Proving the ground-state spin of a star with 5 arms as a site energy varies

The six sites have one orbital each, and the five bonds are 1–2, 1–3, 1–4, 1–5 and 1–6. The Hamiltonian is H = −t Σ hᵢⱼ + Σ εᵢnᵢ + U Σ nᵢ↑nᵢ↓, where hᵢⱼ = Σσ (c†ᵢσ cⱼσ + h.c.) hops along a bond. Here t = 1 and U = 4, so energies are in units of t. The site energy εᵢ is 2 on sites 2, 3, 4, 5 and 6, and 0 elsewhere.

Let H(λ) be this Hamiltonian with the energy of sites 2, 3 and 4 lowered by λ. E(S) is the finite model's lowest energy with five electrons and total spin S. Which spin is lowest at each point of 0 ≤ λ ≤ 5?

Lower bounds are rounded down (after a tiny safety margin that can shift even round values), intervals where the spin is proved are rounded inwards, and those that contain a crossing outwards. Percentages come from the printed intervals.

Values on a grid prove nothing in between, but each E is a minimum of functions linear in λ, and so is concave. It therefore lies above the chord through any two lower bounds, between their points, and below the straight line ⟨H(λ)⟩ of any one trial state, whose slope is that state's occupation of the shifted sites, with a minus sign. The lower bounds below come from verified Cholesky factorizations (the numbers of multiplets are 210 for S = 1/2 and 84 for S = 3/2; 0.2 s in all), and the lines from the lowest state at each point, rounded upwards.

λ | E(1/2) ≥ | line above E(1/2) | E(3/2) ≥ | line above E(3/2) | other spins ≥
0 | 5.0074 | 5.0075 − 2.3673λ | 5.1039 | 5.104 − 2.1548λ | 6.5505
0.3 | 4.2478 | 5.016 − 2.5602λ | 4.2570 | 5.1106 − 2.845λ | 5.7656
0.335 | 4.1581 | 5.018 − 2.5668λ | 4.1573 | 5.1121 − 2.8498λ | 5.6725
0.5 | 3.7233 | 5.0746 − 2.7025λ | 3.6852 | 5.1212 − 2.8718λ | 5.2300
1 | 2.3261 | 5.1956 − 2.8694λ | 2.2343 | 5.1646 − 2.9302λ | 3.8548
2 | −0.6390 | 5.4525 − 3.0456λ | −0.7459 | 5.3103 − 3.028λ | 0.9999
3 | −3.7685 | 5.9174 − 3.2286λ | −3.8236 | 5.5701 − 3.1311λ | −1.9255
3.4 | −5.0813 | 6.2763 − 3.3404λ | −5.0859 | 5.7312 − 3.1814λ | −3.1056
3.5 | −5.4170 | 6.3903 − 3.3734λ | −5.4047 | 5.7786 − 3.1952λ | −3.4012
5 | −10.9217 | 8.8758 − 3.9594λ | −10.3827 | 6.9037 − 3.4572λ | −7.8542

The lines above E(1/2) from λ = 3.5 and 5 meet at λ ≈ 4.24147, at a height of −7.9179. The nearest rival chord, under E(3/2), is at −7.8654 there and clears both ends too, so S = 1/2 on that whole interval. Between λ = 0 and 0.3, the chord under E(3/2) minus the line 5.0075 − 2.3673λ above E(1/2) goes from 0.0964 to −0.04031, which gives S = 1/2 from 0 up to 0.211. Between λ = 3.4 and 3.5, the chord under E(1/2) minus the line 5.7312 − 3.1814λ above E(3/2) goes from 0.00426 to −0.0133, which gives S = 3/2 from 3.4 up to 3.424. The points were chosen one at a time, each near the middle of a long stretch that was still open. Using every interval's chords and the lines from its two ends, they decide this much:

point added | proved | share of the range left open
0 and 5 | S = 1/2 on (0, 0.13) and (4.38, 5) | 85%
2 | S = 1/2 on (0, 0.17) and (4.28, 5); S = 3/2 on (1.48, 2.26) | 67%
3 | S = 1/2 on (0, 0.17) and (4.21, 5); S = 3/2 on (1.48, 3.12) | 48%
1 | S = 1/2 on (0, 0.19) and (4.21, 5); S = 3/2 on (0.64, 3.12) | 31%
3.5 | S = 1/2 on (0, 0.19) and (3.45, 5); S = 3/2 on (0.64, 3.37) | 11%
0.5 | S = 1/2 on (0, 0.21) and (3.45, 5); S = 3/2 on (0.38, 3.37) | 5.0%
0.3 | S = 1/2 on (0, 0.33) and (3.444, 5); S = 3/2 on (0.342, 3.378) | 1.6%
3.4 | S = 1/2 on (0, 0.33) and (3.432, 5); S = 3/2 on (0.342, 3.424) | 0.40%
0.335 | S = 1/2 on (0, 0.332) and (3.432, 5); S = 3/2 on (0.333, 3.424) | 0.18%

The doublet and the quartet cross somewhere in 0.332 ≤ λ ≤ 0.333. At λ = 0.335 their lines' slopes are −2.5668 and −2.8498, so raising λ favours the quartet. The quartet and the doublet cross somewhere in 3.424 ≤ λ ≤ 3.432. At λ = 3.4 their lines' slopes are −3.1814 and −3.3404, so raising λ favours the doublet.